Raising a lower bound with batches of operators: one C–H σ bond and one C–N π bond of thiazole

Thiazole (C₃H₃NS, SMILES c1cscn1, with its heavy atoms numbered from the left). Bond lengths in Å: C4–N 1.28; C4–H8 1.07. We keep 4 electrons in 6 localized RHF/6-31G* orbitals, and freeze the other 40. Filled in the mean field: 1 = σ(C4–H8), 2 = π(C4–N). Empty: 3 = π*(C4–N), 4 = σ*(C4–H8), 5 = outer σ(C4–H8), 6 = outer π(C4–N). Outer orbitals lie beyond the valence shells.

Let a_p and b_p remove an up and a down electron from orbital p, and E_pq = a_p†a_q + b_p†b_q. Then H = Σ h_pq E_pq + ½ Σ (pq|rs) (E_pq E_rs − δ_qr E_ps) is defined by these rounded integrals, with h_pq = h_qp and (pq|rs) = (qp|rs) = (rs|pq). Any others are set to zero. That can drop small repulsion integrals. With that and the rounding, this H is only a model of the active space. Energies are in millihartree.
h11 = −2149, h22 = −1656, h33 = −1336, h44 = −1194, h55 = −693, h66 = −664, h14 = −145, h15 = 213, h23 = −123, h26 = 200, h36 = 129, h45 = 81
(11|11) = 714, (11|22) = 351, (11|33) = 400, (11|44) = 654, (11|55) = 543, (11|66) = 388, (22|22) = 489, (22|33) = 461, (22|44) = 349, (22|55) = 327, (22|66) = 403, (33|33) = 475, (33|44) = 394, (33|55) = 353, (33|66) = 410, (44|44) = 655, (44|55) = 507, (44|66) = 382, (55|55) = 454, (55|66) = 347, (66|66) = 396
(12|12) = 14, (13|13) = 28, (14|14) = 156, (15|15) = 99, (16|16) = 12, (23|23) = 127, (24|24) = 9, (25|25) = 14, (26|26) = 56, (34|34) = 19, (35|35) = 12, (36|36) = 63, (45|45) = 44, (46|46) = 15, (56|56) = 20
(11|14) = 16, (11|15) = −165, (11|23) = 96, (11|26) = −63, (11|36) = −77, (11|45) = 10, (22|14) = 69, (22|15) = −20, (22|23) = −50, (22|26) = −80, (22|36) = −10, (22|45) = 14, (33|14) = 88, (33|15) = −35, (33|23) = −7, (33|26) = −92, (33|36) = −34, (33|45) = 8, (44|14) = −8, (44|15) = −139, (44|23) = 89, (44|26) = −68, (44|36) = −78, (44|45) = 18, (55|14) = 6, (55|15) = −98, (55|23) = 62, (55|26) = −40, (55|36) = −43, (55|45) = 13, (66|14) = 75, (66|15) = −32, (66|23) = 26, (66|26) = −61, (66|36) = −44
(12|13) = 19, (12|16) = −6, (12|24) = 9, (12|25) = 8, (12|34) = 14, (12|35) = 7, (12|46) = −12, (12|56) = 10, (13|16) = −9, (13|24) = 13, (13|25) = 11, (13|34) = 20, (13|35) = 10, (13|46) = −17, (13|56) = 14, (14|23) = 32, (14|26) = −37, (14|36) = −43, (14|45) = −47, (15|23) = −20, (15|26) = 19, (15|36) = 26, (15|45) = −7, (16|24) = −7, (16|25) = 2, (16|34) = −11, (16|35) = 3, (16|46) = 9, (16|56) = 3, (23|26) = 4, (23|36) = −66, (23|45) = −6, (24|25) = 5, (24|34) = 12, (24|35) = 4, (24|46) = −10, (24|56) = 4, (25|34) = 7, (25|35) = 11, (25|46) = −5, (25|56) = 12, (26|36) = 19, (26|45) = 3, (34|35) = 6, (34|46) = −14, (34|56) = 7, (35|46) = −3, (35|56) = 9, (36|45) = 10, (46|56) = −7

E₀ is the lowest energy of this finite-basis H for 4 electrons with total spin 0. ⟨H⟩ is linear in the moments γ_pq = ⟨E_pq⟩ and Γ(pq|rs) = ⟨E_pq E_rs⟩ − δ_qr γ_ps, the spin-free one- and two-electron reduced density matrices (RDMs). As H is real, we can take the state to be real, with γ_pq = γ_qp and Γ(pq|rs) = Γ(rs|pq) = Γ(qp|sr). Minimizing ⟨H⟩ over all values of the moments that meet a chosen set of necessary conditions is a semidefinite program, and gives a lower bound (the variational 2-RDM method, or bootstrap).

Our operators are the excitations E_pq, the triplet excitations M_pq = √6 b_p†a_q, the singlet pairs S_pq = b_q a_p + b_p a_q, the triplet pairs T_pq = √6 a_q a_p, the hole pairs S† and T†, and c_p = √2 a_p and c†. The square roots only clear fractions. Averaging a state over all directions of its spin leaves γ and Γ unchanged, so we always do so, for trial states too. Then γ and Γ determine the averages of our operators' products, through ⟨a_p†a_q⟩ = γ_pq/2, ⟨a_p†b_r†b_s a_q⟩ = [2Γ(pq|rs) + Γ(ps|rq)]/6 and ⟨a_p†a_r†a_s a_q⟩ = [Γ(pq|rs) − Γ(ps|rq)]/6, and the same with a and b exchanged.

The N-representability conditions that we impose are:
- Sum rules, two for the number of electrons and one for the total spin: Σ γ_pp = 4, Σ_r Γ(pq|rr) = 3γ_pq and Σ_r Γ(pr|rq) = 0.
- The square O†O has ⟨O†O⟩ ≥ 0 for every real combination O of the operators in a chosen basis, so that their moment matrix ⟨A†B⟩ is positive semidefinite. It has a block for each type of operator, and the constant 1 counts as type E. Complete blocks give the P (S, T), Q (S†, T†) and G (E, M) conditions.

For a cubic operator O, the three-body terms cancel in the anticommutator {O†, O} = O†O + OO†, which we take as its square. So ⟨{O†, O}⟩ ≥ 0 is one more condition on the same moments (Erdahl). Cubic operators in the basis get blocks of their own, with entries ⟨{A†, B}⟩. The blocks Ec and Ma hold the products E_pq c_r (spin 1/2) and M_pq a_r (spin 3/2), and if complete they give the T2 condition. Sc and Ta hold S_pq c_r (spin 1/2) and T_pq a_r (spin 3/2), and give T1. Not all are independent, as S_pq c_r + S_qr c_p + S_rp c_q = 0.

This H is small enough to diagonalize, so we do that first. To make a trial state, we take the main kets of the exact lowest state, and optimize and round their amplitudes. This trial state, which we don't normalize, gives an upper bound. In its kets, pq creates the singlet pair a_p†b_q† + a_q†b_p†, and pp creates a_p†b_p†.
ψ = 1000|11 22⟩ − 156|11 33⟩ − 81|22 44⟩ − 37|22 55⟩ − 22|11 66⟩ + 15|11 23⟩ − 15|22 33⟩ + 14|12 34⟩ + 13|14 26⟩ + 13|33 44⟩ − 10|11 26⟩ + 9|15 23⟩ − 8|11 36⟩ − 7|13 25⟩ − 7|14 23⟩ − 7|15 26⟩ + 6|33 55⟩ + 5|22 45⟩ − 4|11 55⟩ − 4|12 46⟩ + 4|22 36⟩ − 4|22 66⟩ − 3|11 44⟩ − 3|14 22⟩ + 3|14 33⟩ − 3|15 33⟩ + 2|12 56⟩ − 2|14 36⟩ + 2|15 36⟩ − 2|23 55⟩ + 2|44 66⟩ − |11 45⟩ + |13 46⟩
Its energy is U ≈ −5075.259, and its correlation energy, counted from its first ket, is 44. The orbitals hold 1.98, 1.95, 0.05, 0.02, 0.00 and 0.00 electrons. By the gap we mean U minus the lower bound, and by a gain or loss a rise or fall of the lower bound. We also use E₀ to judge our progress and decide when to stop.

We start with every linear and quadratic operator in the basis. The bound is then −5077.210.

For a large molecule, one solve for each operator is too slow, so here we add batches of up to 7. A candidate is an operator or small group that would give its block a negative eigenvalue at the minimizer, and its square is that of the lowest eigenvector. In each round we shortlist up to 80 candidates, by cheap estimates that use ψ. Choices are made before rounding, and ties or very near ties are broken arbitrarily. Gains, losses and computed bounds follow from the rounded gaps, so a very small gain or loss shows as zero. Moments, matrix entries, weights and other diagnostics are each rounded from unrounded values, so they can disagree in the last digits, or show as zero when small. Numbers are computed in floating point unless they are called proved. Proved bounds are rounded outwards, and the windows between them come from the printed numbers, as do percentages. By the minimizer we mean the optimal moments, taken near their analytic centre if they aren't unique.

If a square averages to −v at the minimizer, forcing it up to zero should raise the bound by about kv²/2, where k is its stiffness. A new operator often gains more than that, since it allows other squares too. One extra solve gives the stiffness of every square: 1/k = gᵀ(∇²Φ)⁻¹g, where g is the gradient of that average with respect to the independent moments, and Φ = −μ Σ log det is the interior-point solver's barrier, summed over the blocks and scalar inequalities, at the central path's point with μ = gap/200.

Candidates can overlap, if they push the minimizer the same way. With C_ij = g_iᵀ(∇²Φ)⁻¹g_j, the overlap of two is C_ij/√(C_ii C_jj), and a batch's joint estimate is the maximum of w·v − wᵀCw/2 over weights w ≥ 0. We fill batches in several ways: by violation per operator, by estimate per operator, by whatever adds most to the joint estimate per operator, and by estimate within each of the two most promising blocks, if that gives a full batch that is new. To offset the factors √6, we divide the violations in blocks Ma and Ta by 1.5 before comparing them. We then solve again for each batch and keep the best. The gains of single candidates and pairs are shown only for comparison, and the pairs are mostly those with the lowest and highest overlaps.

The dual solution is a certificate: it writes ⟨H⟩ as the bound plus nonnegative terms, such as weighted squares. A term's slack is its value in ψ, so the slacks add up to the gap and show where the bound, or ψ, falls short. In a tight certificate, an operator's square can therefore have a large weight only if the operator nearly annihilates ψ. A certificate's split into squares isn't unique, so squares that we quote in different places can come from different splits.

Round 1. The gap is 1.951.
Slack in each block or other part of the certificate, leaving out any that rounds to zero: E 0.95, M 0.27, S 0.32, S† 0.09, T 0.32.
Terms with most slack, taking at most one from each block: the square of E46 − 0.69 E12 + 0.41 E34 + 0.36 E35 + … with weight 94 has 0.43; the square of M33 + 0.76 M66 + 0.67 M44 + 0.62 M22 + … with weight 73 has 0.14.
The off-diagonal moments that lower the minimizer's energy most, relative to ψ, are Γ(14|14) = −0.168 (−0.160 in ψ; coefficient 156 in ⟨H⟩, counting every term with this moment), Γ(15|15) = −0.081 (−0.073 in ψ; coefficient 99 in ⟨H⟩) and Γ(23|23) = −0.308 (−0.303 in ψ; coefficient 127 in ⟨H⟩).
The candidates in any of the batches:
add | lowest eigenvector of the enlarged matrix | eigenvalue −v | eigenvector's square in ψ | k | kv²/2 | gain
E12c2, E42c3, E43c2, E52c3 | 0.8 E43c2 − 0.4 E42c3 − 0.3 E52c3 + 0.3 E12c2 | −0.0026 | 0.0029 | 18000 | 0.061 | 0.082
E12c2, E43c2, E52c3 | 0.8 E43c2 − 0.4 E52c3 + 0.3 E12c2 | −0.0019 | 0.0026 | 26000 | 0.047 | 0.062
E12c3, E13c2, E43c3, E46c3 | 0.8 E12c3 − 0.5 E13c2 + 0.3 E43c3 − 0.3 E46c3 | −0.0018 | 0.0058 | 18000 | 0.029 | 0.041
M11a4, M12a3, M21a3, M33a5 | 0.8 M11a4 − 0.4 M12a3 − 0.4 M33a5 − 0.2 M21a3 | −0.0038 | 0.0039 | 29000 | 0.21 | 0.187
M32a3, M41a3 | M32a3 − 0.1 M41a3 | −0.0039 | 0.0017 | 22000 | 0.17 | 0.168
M51a5 | M51a5 | −0.00028 | 0.00076 | 73000 | 0.003 | 0.003
Some pairs of them:
one | other | overlap | gain from both
E12c2, E42c3, E43c2, E52c3 | E12c3, E13c2, E43c3, E46c3 | 0.51 | 0.118
E12c2, E42c3, E43c2, E52c3 | M32a3, M41a3 | 0.63 | 0.172
E12c2, E43c2, E52c3 | M32a3, M41a3 | 0.60 | 0.170
M11a4, M12a3, M21a3, M33a5 | M51a5 | −0.07 | 0.216
The batches:
filled by | candidates | sum of estimates | joint estimate | gain
most violated | M32a3, M41a3; E12c2, E42c3, E43c2, E52c3; M51a5 | 0.234 | 0.17 | 0.174
highest estimates | M32a3, M41a3; M11a4, M12a3, M21a3, M33a5; M51a5 | 0.383 | 0.25 | 0.255
best joint estimate | M32a3, M41a3; M11a4, M12a3, M21a3, M33a5; M51a5 | 0.383 | 0.25 | 0.255
block Ec only | E12c2, E43c2, E52c3; E12c3, E13c2, E43c3, E46c3 | 0.076 | 0.056 | 0.112
We keep M11a4, M12a3, M21a3, M32a3, M33a5, M41a3 and M51a5. The new certificate has M21a3 in the square of M11a4 + 0.83 M51a5 − 0.57 M12a3 − 0.23 M21a3 + …, with weight 36, and its cross terms with M21a3 supply 16 of the coefficient 64 of Γ(14|32) in ⟨H⟩.

Round 2. The gap is 1.696.
The candidates in any of the batches:
add | eigenvector | −v | in ψ | k | kv²/2 | gain
M21a6 | 0.8 M11a4 − 0.4 M12a3 − 0.4 M33a5 + 0.09 M21a6 + … | −0.00037 | 0.0033 | 290000 | 0.020 | 0.026
M23a5, M32a5, M41a5, M52a3 | 0.7 M51a5 − 0.5 M52a3 − 0.5 M32a5 − 0.2 M11a4 + … | −0.0030 | 0.0012 | 35000 | 0.16 | 0.199
M23a6 | M32a3 − 0.1 M41a3 + 0.01 M23a6 | −0.00054 | 0.0011 | 120000 | 0.017 | 0.025
M32a5, M41a5 | 0.9 M51a5 − 0.3 M11a4 + 0.2 M33a5 + 0.1 M12a3 + … | −0.0012 | 0.00066 | 120000 | 0.086 | 0.078
M51a3 | M32a3 − 0.1 M41a3 − 0.07 M51a3 | −0.00076 | 0.0011 | 97000 | 0.028 | 0.034
M52a5 | 0.8 M32a3 − 0.6 M52a5 − 0.09 M41a3 | −0.00088 | 0.0010 | 26000 | 0.010 | 0.022
M54a5 | 0.8 M11a4 − 0.4 M54a5 − 0.3 M12a3 − 0.3 M33a5 + … | −0.0010 | 0.0015 | 150000 | 0.075 | 0.087
M61a2 | 0.8 M11a4 − 0.5 M12a3 − 0.3 M33a5 + 0.011 M61a2 + … | −0.00063 | 0.0036 | 200000 | 0.040 | 0.041
Some pairs of them:
one | other | overlap | gain from both
M21a6 | M52a5 | −0.05 | 0.046
M21a6 | M61a2 | 0.78 | 0.054
M23a6 | M51a3 | 0.66 | 0.063
M52a5 | M61a2 | −0.09 | 0.064
The batches:
filled by | candidates | sum of estimates | joint estimate | gain
most violated | M54a5; M52a5; M51a3; M23a5, M32a5, M41a5, M52a3 | 0.273 | 0.22 | 0.266
highest estimates | M54a5; M32a5, M41a5; M61a2; M51a3; M21a6; M23a6 | 0.266 | 0.16 | 0.267
best joint estimate | M54a5; M23a5, M32a5, M41a5, M52a3; M61a2; M23a6 | 0.292 | 0.24 | 0.331
We keep M23a5, M23a6, M32a5, M41a5, M52a3, M54a5 and M61a2. To see why M32a5 and M23a5 go together, note that (M32a5)†|11 33⟩ = −(M23a5)†|11 22⟩. These kets have amplitudes −156 and 1000 in ψ, so they cancel in the adjoint of M32a5 − 0.16 M23a5. Its square averages to 0.010 in ψ, against 0.15 for M32a5 alone. The new certificate has M23a5 in the square of M51a5 − 0.34 M32a5 − 0.28 M52a3 + 0.04 M23a5 + …, with weight 80, and its cross terms with M23a5 supply −6.5 of the coefficient −40 of Γ(15|23) in ⟨H⟩.

Round 3. The gap is 1.365.
Slack by part: E 0.52, M 0.09, S 0.18, S† 0.10, T 0.20, Ma 0.28.
The candidates in any of the batches:
add | eigenvector | −v | in ψ | k | kv²/2 | gain
M11a5 | 0.7 M51a5 − 0.4 M11a4 − 0.3 M52a3 + 0.3 M11a5 + … | −0.00042 | 0.00094 | 100000 | 0.009 | 0.022
M13a5 | M32a3 − 0.1 M41a3 + 0.009 M13a5 + … | −0.00041 | 0.00087 | 50000 | 0.004 | 0.005
M14a5 | 0.7 M41a5 + 0.6 M51a5 − 0.2 M52a3 − 0.05 M14a5 + … | −0.00092 | 0.00053 | 54000 | 0.023 | 0.042
M21a6 | 0.8 M11a4 − 0.4 M54a5 − 0.3 M12a3 + 0.07 M21a6 + … | −0.00023 | 0.0015 | 800000 | 0.021 | 0.030
M32a6 | 0.9 M32a3 − 0.4 M32a6 − 0.1 M41a3 + 0.07 M23a6 | −0.00049 | 0.0012 | 41000 | 0.005 | 0.005
M32a6, M51a3 | 0.9 M32a3 − 0.3 M32a6 − 0.1 M41a3 + 0.06 M23a6 + … | −0.00077 | 0.00089 | 44000 | 0.013 | 0.014
M32a6, M51a3, M52a4 | 0.9 M32a3 − 0.3 M32a6 − 0.1 M41a3 − 0.09 M52a4 + … | −0.0010 | 0.00093 | 41000 | 0.021 | 0.025
M42a3 | 0.8 M51a5 − 0.4 M52a3 − 0.3 M32a5 − 0.2 M42a3 + … | −0.00015 | 0.00064 | 380000 | 0.004 | 0.012
M43a6 | 0.7 M12a3 − 0.6 M11a4 + 0.3 M54a5 + 0.1 M43a6 + … | −0.00050 | 0.0024 | 140000 | 0.018 | 0.040
M51a3 | M32a3 − 0.1 M41a3 − 0.06 M51a3 + … | −0.00045 | 0.00081 | 50000 | 0.005 | 0.006
M51a4 | 0.6 M51a4 + 0.4 M51a5 + 0.4 M41a5 + 0.3 M11a4 + … | −0.0016 | 0.00094 | 55000 | 0.070 | 0.111
Some pairs of them:
one | other | overlap | gain from both
M13a5 | M32a6, M51a3 | 0.87 | 0.025
M13a5 | M51a3 | 0.99 | 0.013
M21a6 | M43a6 | −0.33 | 0.076
M43a6 | M51a4 | 0.09 | 0.141
The batches:
filled by | candidates | sum of estimates | joint estimate | gain
most violated | M51a4; M14a5; M43a6; M32a6; M51a3; M11a5; M13a5 | 0.134 | 0.10 | 0.191
highest estimates | M51a4; M14a5; M21a6; M43a6; M11a5; M32a6, M51a3 | 0.154 | 0.14 | 0.199
best joint estimate | M51a4; M21a6; M43a6; M32a6, M51a3, M52a4; M42a3 | 0.134 | 0.15 | 0.199
We keep M11a5, M14a5, M21a6, M32a6, M43a6, M51a3 and M51a4. Note that (M41a5)†|22 44⟩ = −(M14a5)†|11 22⟩. These kets have amplitudes −81 and 1000 in ψ, so they cancel in the adjoint of M41a5 − 0.081 M14a5. Its square averages to 0.0017 in ψ, against 0.041 for M41a5 alone.

Round 4. The gap is 1.166.
The candidates in any of the batches:
add | eigenvector | −v | in ψ | k | kv²/2 | gain
M12a6 | 0.7 M12a3 − 0.5 M11a4 − 0.3 M52a3 + 0.05 M12a6 + … | −0.00019 | 0.0018 | 340000 | 0.006 | 0.014
M13a5 | 0.9 M32a3 − 0.3 M32a6 − 0.1 M41a3 + 0.009 M13a5 + … | −0.00041 | 0.00069 | 150000 | 0.013 | 0.017
M13a6 | 0.6 M12a3 − 0.5 M11a4 + 0.2 M52a3 + 0.009 M13a6 + … | −0.00022 | 0.0019 | 180000 | 0.004 | 0.012
M21a2 | 0.6 M51a5 + 0.5 M41a5 + 0.4 M51a4 + 0.4 M21a2 + … | −0.00038 | 0.0010 | 50000 | 0.004 | 0.013
M22a4 | 0.5 M11a4 − 0.5 M33a5 − 0.4 M22a4 − 0.3 M12a3 + … | −0.00048 | 0.0018 | 33000 | 0.004 | 0.008
M23a4 | 0.8 M51a4 − 0.4 M32a5 + 0.2 M51a5 − 0.01 M23a4 + … | −0.00046 | 0.00067 | 330000 | 0.035 | 0.026
M31a3, M32a4 | 0.6 M51a4 − 0.6 M31a3 − 0.3 M52a3 − 0.3 M32a5 + … | −0.0017 | 0.0010 | 32000 | 0.046 | 0.081
M32a4 | 0.7 M51a4 − 0.5 M32a5 + 0.4 M51a5 − 0.06 M32a4 + … | −0.00058 | 0.00075 | 240000 | 0.040 | 0.046
M33a4 | 0.7 M11a4 − 0.4 M33a5 + 0.3 M33a4 − 0.3 M12a3 + … | −0.00047 | 0.0011 | 77000 | 0.009 | 0.016
M42a6 | 0.6 M12a3 − 0.6 M11a4 − 0.3 M51a4 + 0.2 M42a6 + … | −0.00025 | 0.0019 | 190000 | 0.006 | 0.016
Some pairs of them:
one | other | overlap | gain from both
M13a6 | M21a2 | −0.02 | 0.023
M21a2 | M22a4 | −0.24 | 0.037
M22a4 | M33a4 | 0.92 | 0.019
M23a4 | M32a4 | 0.81 | 0.060
The batches:
filled by | candidates | sum of estimates | joint estimate | gain
most violated | M31a3, M32a4; M22a4; M33a4; M23a4; M13a5; M21a2 | 0.111 | 0.066 | 0.150
highest estimates | M32a4; M23a4; M13a5; M33a4; M12a6; M42a6; M13a6 | 0.113 | 0.061 | 0.139
best joint estimate | M32a4; M42a6; M13a5; M21a2; M33a4; M12a6; M23a4 | 0.113 | 0.067 | 0.175
We keep M12a6, M13a5, M21a2, M23a4, M32a4, M33a4 and M42a6.

Round 5. The gap is 0.991.
Slack by part: E 0.40, M 0.04, S 0.12, S† 0.05, T 0.13, Ma 0.25.
Terms with most slack: the square of M12a3 − 0.99 M11a4 + 0.96 M51a5 + 0.71 M41a5 + … with weight 38 has 0.16; the square of E23 + 0.67 E44 + 0.67 E11 − 1.19 + … with weight 152 has 0.15.
The candidates in any of the batches:
add | eigenvector | −v | in ψ | k | kv²/2 | gain
M11a2 | 0.7 M32a3 + 0.5 M11a2 − 0.4 M32a6 − 0.09 M51a3 + … | −0.00079 | 0.0011 | 23000 | 0.007 | 0.019
M11a2, M31a4, M51a6, M52a4 | 0.7 M11a2 + 0.4 M32a3 − 0.4 M31a4 − 0.3 M32a6 + … | −0.0017 | 0.0013 | 24000 | 0.035 | 0.051
M24a6 | 0.5 M41a5 + 0.4 M51a5 − 0.4 M52a3 − 0.006 M24a6 + … | −0.00011 | 0.00043 | 810000 | 0.005 | 0.009
M34a6 | 0.6 M11a4 + 0.4 M33a4 − 0.4 M54a5 − 0.04 M34a6 + … | −0.00016 | 0.00045 | 700000 | 0.009 | 0.014
M41a4 | 0.7 M51a4 + 0.4 M41a4 − 0.4 M32a5 + 0.4 M51a5 + … | −0.00017 | 0.00041 | 180000 | 0.003 | 0.006
M42a3 | 0.8 M42a3 − 0.4 M42a6 + 0.4 M21a2 + 0.2 M32a4 + … | −0.0024 | 0.00086 | 19000 | 0.055 | 0.059
M52a6 | 0.6 M52a6 − 0.6 M12a3 + 0.3 M21a2 − 0.3 M52a3 + … | −0.00069 | 0.0014 | 50000 | 0.012 | 0.022
M53a6 | 0.8 M12a3 − 0.3 M11a4 − 0.3 M51a4 − 0.2 M53a6 + … | −0.00028 | 0.0015 | 170000 | 0.007 | 0.021
S11c3, S22c3, S33c6, S66c3 | S22c3 − 0.1 S11c3 + 0.03 S66c3 − 0.009 S33c6 | −0.0027 | 0.00077 | 12000 | 0.044 | 0.050
S11c3, S22c3, S66c3 | S22c3 − 0.09 S11c3 + 0.03 S66c3 | −0.0020 | 0.0013 | 12000 | 0.024 | 0.028
Some pairs of them:
one | other | overlap | gain from both
M11a2 | M34a6 | −0.35 | 0.040
M34a6 | M52a6 | 0.05 | 0.038
M41a4 | M52a6 | 0.27 | 0.024
M52a6 | M53a6 | 0.28 | 0.056
The batches:
filled by | candidates | sum of estimates | joint estimate | gain
most violated | M42a3; S11c3, S22c3, S66c3; M11a2; M52a6; M53a6 | 0.105 | 0.071 | 0.129
highest estimates | M42a3; M52a6; S11c3, S22c3, S33c6, S66c3; M34a6 | 0.120 | 0.083 | 0.135
best joint estimate | M42a3; M24a6; S11c3, S22c3, S33c6, S66c3; M41a4 | 0.107 | 0.10 | 0.158
block Ma only | M42a3; M52a6; M34a6; M11a2, M31a4, M51a6, M52a4 | 0.111 | 0.082 | 0.122
We keep M24a6, M41a4, M42a3, S11c3, S22c3, S33c6 and S66c3.

Round 6. The gap is 0.833.
The candidates in any of the batches:
add | eigenvector | −v | in ψ | k | kv²/2 | gain
M11a2 | 0.8 M32a3 + 0.5 M11a2 − 0.4 M32a6 − 0.08 M51a3 + … | −0.00053 | 0.00083 | 27000 | 0.004 | 0.006
M25a6 | 0.5 M21a2 + 0.5 M42a3 − 0.4 M41a4 + 0.009 M25a6 + … | −0.00029 | 0.00055 | 350000 | 0.015 | 0.017
M31a6 | 0.5 M41a4 + 0.4 M51a4 − 0.4 M42a3 + 0.4 M31a6 + … | −0.00078 | 0.00073 | 80000 | 0.024 | 0.034
M34a6 | 0.5 M11a4 + 0.4 M33a4 + 0.4 M51a4 − 0.05 M34a6 + … | −0.00028 | 0.00063 | 510000 | 0.020 | 0.027
M52a6 | 0.7 M52a6 + 0.6 M21a2 + 0.2 M42a3 + 0.2 M41a5 + … | −0.00054 | 0.00077 | 71000 | 0.010 | 0.014
M52a6, M62a4 | 0.6 M21a2 + 0.5 M52a6 + 0.3 M41a4 + 0.2 M42a6 + … | −0.0011 | 0.00060 | 82000 | 0.050 | 0.062
M53a6 | 0.6 M12a3 − 0.4 M11a4 − 0.3 M51a4 − 0.2 M53a6 + … | −0.00020 | 0.00087 | 310000 | 0.006 | 0.016
M62a4 | 0.5 M41a4 + 0.5 M21a2 + 0.4 M12a3 + 0.2 M62a4 + … | −0.00072 | 0.00082 | 90000 | 0.023 | 0.030
M62a5 | 0.5 M21a2 − 0.5 M51a4 + 0.4 M32a5 − 0.2 M62a5 + … | −0.00045 | 0.00035 | 270000 | 0.027 | 0.044
S22c6 | 0.8 S22c3 − 0.6 S22c6 − 0.1 S33c6 − 0.09 S11c3 + … | −0.00041 | 0.00086 | 21000 | 0.002 | 0.005
S22c6, S23c6, S33c2, S66c2 | 0.7 S22c6 − 0.6 S22c3 − 0.3 S23c6 − 0.3 S33c2 + … | −0.0010 | 0.00089 | 31000 | 0.016 | 0.038
S33c2 | S22c3 + 0.1 S33c2 − 0.09 S11c3 + … | −0.00022 | 0.00064 | 160000 | 0.004 | 0.008
S36c2 | S22c3 + 0.2 S36c2 − 0.09 S11c3 + 0.03 S66c3 + … | −0.00024 | 0.00056 | 130000 | 0.004 | 0.008
S44c3 | S22c3 − 0.1 S11c3 − 0.005 S44c3 + … | −0.00017 | 0.00051 | 160000 | 0.002 | 0.005
S45c3 | S22c3 − 0.09 S11c3 + 0.008 S45c3 + … | −0.00023 | 0.00071 | 170000 | 0.004 | 0.008
Some pairs of them:
one | other | overlap | gain from both
M11a2 | M34a6 | −0.04 | 0.033
M62a5 | S22c6 | −0.26 | 0.051
S33c2 | S36c2 | 0.63 | 0.014
S33c2 | S44c3 | 0.55 | 0.013
The batches:
filled by | candidates | sum of estimates | joint estimate | gain
most violated | M31a6; M62a4; S22c6; M52a6; M11a2; M62a5; S36c2 | 0.094 | 0.094 | 0.191
highest estimates | M62a5; M31a6; M52a6, M62a4; M34a6; M25a6; M53a6 | 0.142 | 0.092 | 0.233
best joint estimate | M62a5; M31a6; M62a4; M52a6; S33c2; M34a6; S22c6 | 0.110 | 0.11 | 0.239
block Sc only | S45c3; S22c6, S23c6, S33c2, S66c2; S36c2; S44c3 | 0.026 | 0.020 | 0.055
We keep M31a6, M34a6, M52a6, M62a4, M62a5, S22c6 and S33c2.

Round 7. The gap is 0.594.
Terms with most slack: the square of E14 − 0.73 E15 − 0.49 E26 − 0.37 + … with weight 271 has 0.13; the square of M51a4 + 0.81 M41a4 + 0.78 M52a6 − 0.57 M51a5 + … with weight 64 has 0.05.
The candidates in any of the batches:
add | eigenvector | −v | in ψ | k | kv²/2 | gain
M25a6 | 0.6 M21a2 − 0.5 M41a5 + 0.3 M32a5 + 0.008 M25a6 + … | −0.00013 | 0.00026 | 520000 | 0.004 | 0.009
M31a2 | 0.7 M21a2 + 0.3 M11a4 + 0.3 M32a5 + 0.016 M31a2 + … | −0.00026 | 0.00030 | 300000 | 0.010 | 0.023
M44a5 | 0.5 M21a2 + 0.4 M32a5 + 0.3 M42a3 − 0.2 M44a5 + … | −0.00012 | 0.00029 | 370000 | 0.003 | 0.007
M61a3 | 0.6 M31a6 − 0.4 M33a4 + 0.3 M12a3 + 0.1 M61a3 + … | −0.00056 | 0.0010 | 46000 | 0.007 | 0.017
M61a3, M61a6, M63a4 | 0.6 M63a4 − 0.6 M61a6 + 0.2 M21a2 + 0.2 M62a4 + … | −0.0013 | 0.00077 | 41000 | 0.035 | 0.088
M61a6 | 0.7 M61a6 + 0.4 M31a6 − 0.2 M21a2 − 0.2 M62a4 + … | −0.00039 | 0.00047 | 41000 | 0.003 | 0.008
M63a4 | 0.7 M63a4 + 0.4 M21a2 + 0.3 M41a4 + 0.2 M51a4 + … | −0.00067 | 0.00087 | 37000 | 0.008 | 0.028
M63a5 | 0.5 M11a4 − 0.4 M54a5 + 0.4 M33a4 + 0.1 M63a5 + … | −0.000091 | 0.00029 | 1200000 | 0.005 | 0.008
S11c2 | S22c3 + 0.2 S33c2 − 0.08 S11c3 + 0.005 S11c2 + … | −0.00015 | 0.00061 | 580000 | 0.007 | 0.008
S12c4 | S22c3 − 0.2 S22c6 + 0.1 S33c2 + 0.1 S12c4 + … | −0.000069 | 0.00064 | 640000 | 0.002 | 0.004
S14c2 | S22c3 − 0.2 S22c6 + 0.1 S33c2 − 0.1 S14c2 + … | −0.000086 | 0.00064 | 430000 | 0.002 | 0.004
S23c6, S66c2 | 0.7 S22c3 − 0.5 S22c6 + 0.4 S23c6 + 0.3 S33c2 + … | −0.00062 | 0.00092 | 72000 | 0.014 | 0.021
S26c3 | 0.9 S22c3 − 0.3 S22c6 + 0.2 S33c2 − 0.1 S26c3 + … | −0.00012 | 0.00077 | 220000 | 0.002 | 0.004
S44c3 | S22c3 − 0.2 S22c6 + 0.1 S33c2 − 0.007 S44c3 + … | −0.00029 | 0.00055 | 170000 | 0.007 | 0.011
S45c3 | S22c3 + 0.1 S33c2 − 0.1 S22c6 + 0.005 S45c3 + … | −0.000078 | 0.00063 | 470000 | 0.001 | 0.004
S66c2 | S22c3 + 0.3 S33c2 − 0.08 S11c3 − 0.04 S66c2 + … | −0.00021 | 0.00065 | 410000 | 0.009 | 0.011
Some pairs of them:
one | other | overlap | gain from both
M61a3 | S14c2 | −0.02 | 0.021
M61a3 | S26c3 | −0.22 | 0.022
S11c2 | S66c2 | 0.79 | 0.022
S12c4 | S14c2 | 0.89 | 0.004
The batches:
filled by | candidates | sum of estimates | joint estimate | gain
most violated | M63a4; M61a3; S23c6, S66c2; S44c3; M61a6; M31a2 | 0.049 | 0.045 | 0.133
highest estimates | M61a3, M61a6, M63a4; M31a2; S66c2; S44c3; S11c2 | 0.068 | 0.059 | 0.136
best joint estimate | M61a3, M61a6, M63a4; S44c3; S66c2; M31a2; M63a5 | 0.066 | 0.065 | 0.135
block Ma only | M61a3, M61a6, M63a4; M31a2; M63a5; M25a6; M44a5 | 0.057 | 0.051 | 0.149
block Sc only | S66c2; S44c3; S11c2; S14c2; S12c4; S26c3; S45c3 | 0.030 | 0.014 | 0.057
We keep M25a6, M31a2, M44a5, M61a3, M61a6, M63a4 and M63a5.

Round 8. The gap is 0.445.
Slack by part: E 0.143, M 0.014, S 0.047, S† 0.017, T 0.022, Ma 0.153, Sc 0.049.
The candidates in any of the batches:
add | eigenvector | −v | in ψ | k | kv²/2 | gain
M11a2, M62a6 | 0.8 M62a6 + 0.5 M11a2 + 0.4 M32a3 − 0.1 M32a6 + … | −0.00038 | 0.00028 | 56000 | 0.004 | 0.006
M13a6 | 0.6 M52a6 − 0.5 M31a6 − 0.4 M51a5 + 0.016 M13a6 + … | −0.00010 | 0.00043 | 190000 | 0.001 | 0.004
M22a4 | 0.7 M11a4 + 0.4 M33a4 − 0.4 M54a5 + 0.2 M22a4 + … | −0.000059 | 0.00016 | 1900000 | 0.003 | 0.008
M35a6 | 0.6 M61a6 + 0.5 M63a5 − 0.3 M54a5 − 0.09 M35a6 + … | −0.00024 | 0.00024 | 150000 | 0.004 | 0.008
M53a6 | 0.5 M12a3 − 0.5 M42a3 + 0.3 M42a6 − 0.2 M53a6 + … | −0.00019 | 0.00064 | 120000 | 0.002 | 0.008
M64a6 | 0.6 M11a4 + 0.4 M64a6 + 0.3 M33a4 − 0.3 M54a5 + … | −0.00014 | 0.00043 | 230000 | 0.002 | 0.008
S11c2 | S22c3 + 0.2 S33c2 − 0.08 S11c3 + 0.005 S11c2 + … | −0.00014 | 0.00052 | 930000 | 0.009 | 0.011
S25c1 | S22c3 + 0.1 S33c2 − 0.09 S25c1 − 0.08 S11c3 + … | −0.000044 | 0.00053 | 1600000 | 0.002 | 0.004
S26c3 | 0.9 S22c3 − 0.3 S22c6 − 0.2 S26c3 + 0.2 S33c2 + … | −0.00020 | 0.00079 | 140000 | 0.003 | 0.006
S26c3, S66c2 | 0.9 S22c3 + 0.3 S33c2 − 0.2 S22c6 − 0.2 S26c3 + … | −0.00042 | 0.00074 | 100000 | 0.009 | 0.019
S36c2 | S22c3 + 0.2 S36c2 + 0.1 S33c2 + 0.1 S22c6 + … | −0.00017 | 0.00047 | 230000 | 0.003 | 0.008
S44c3 | S22c3 − 0.1 S22c6 + 0.1 S33c2 − 0.008 S44c3 + … | −0.00034 | 0.00052 | 170000 | 0.010 | 0.017
S45c3 | S22c3 + 0.1 S33c2 − 0.08 S11c3 + 0.005 S45c3 + … | −0.00010 | 0.00056 | 650000 | 0.003 | 0.006
S66c2 | S22c3 + 0.2 S33c2 − 0.08 S11c3 − 0.03 S66c2 + … | −0.00015 | 0.00053 | 770000 | 0.009 | 0.010
Some pairs of them:
one | other | overlap | gain from both
M13a6 | S45c3 | −0.28 | 0.012
M22a4 | M64a6 | 0.98 | 0.008
M64a6 | S26c3, S66c2 | −0.07 | 0.028
S11c2 | S66c2 | 0.80 | 0.024
The batches:
filled by | candidates | sum of estimates | joint estimate | gain
most violated | S44c3; S26c3, S66c2; S36c2; M35a6; S11c2; M53a6 | 0.037 | 0.029 | 0.065
highest estimates | S44c3; S11c2; S66c2; M35a6; M22a4; S36c2; S45c3 | 0.041 | 0.028 | 0.067
best joint estimate | S44c3; S66c2; M35a6; M22a4; S26c3; M11a2, M62a6 | 0.033 | 0.031 | 0.059
block Sc only | S44c3; S11c2; S66c2; S36c2; S45c3; S26c3; S25c1 | 0.039 | 0.020 | 0.056
block Ma only | M35a6; M22a4; M53a6; M64a6; M11a2, M62a6; M13a6 | 0.016 | 0.012 | 0.035
We keep M22a4, M35a6, S11c2, S36c2, S44c3, S45c3 and S66c2.

With 56 operators added, the bound is −5075.637 and the gap is 0.378. We stop here to keep the program small.

To judge what completing one block would gain, we can add up kv²/2 over the negative eigenvectors that it would have at the last minimizer:
block | lowest eigenvalue | Σ kv²/2 | gain
Ec | −0.0011 | 0.60 | 0.310
Ma | −0.0010 | 0.064 | 0.127
Sc | −0.0010 | 0.048 | 0.071
Ta | 0.0004 | 0 | 0.000
Completing every cubic block would leave a gap of 0.068.

The sum-of-squares certificate for the conditions that we chose, rounded to rational numbers and verified in exact arithmetic, proves E₀ ≥ −5075.638. These are some of its main squares:
weight | operator | slack
113 | M51a4 − 0.35 M61a6 − 0.3 M32a5 + 0.25 M52a3 + … | 0.021
102 | M11a4 + 0.6 M33a4 − 0.55 M54a5 + 0.33 M41a4 + … | 0.026
97 | M21a2 + 0.44 M32a5 − 0.42 M61a6 + 0.33 M63a4 + … | 0.030
85 | S22c3 + 0.18 S33c2 − 0.1 S11c3 − 0.08 S22c6 + … | 0.022
60 | M41a5 + 0.57 M52a6 + 0.42 M41a4 − 0.31 M52a3 + … | 0.016
40 | M61a6 + 0.61 M42a3 + 0.39 M63a5 − 0.3 M62a4 + … | 0.019
Since M41a5 takes an electron from the nearly empty outer σ(C4–H8), and its adjoint takes an electron from the nearly empty σ*(C4–H8), both nearly annihilate ψ, and its square averages to only 0.041 there.
Since M42a3 takes an electron from the nearly empty π*(C4–N), and its adjoint takes an electron from the nearly empty σ*(C4–H8), both nearly annihilate ψ, and its square averages to only 0.0035 there.

With the trial state, we have proved −5075.638 ≤ E₀ ≤ −5075.259, a window of 0.379, or 0.86% of ψ's correlation energy. Our earlier diagonalization gave E₀ ≈ −5075.311, so the lower bound is off by 0.327 and the upper by 0.052.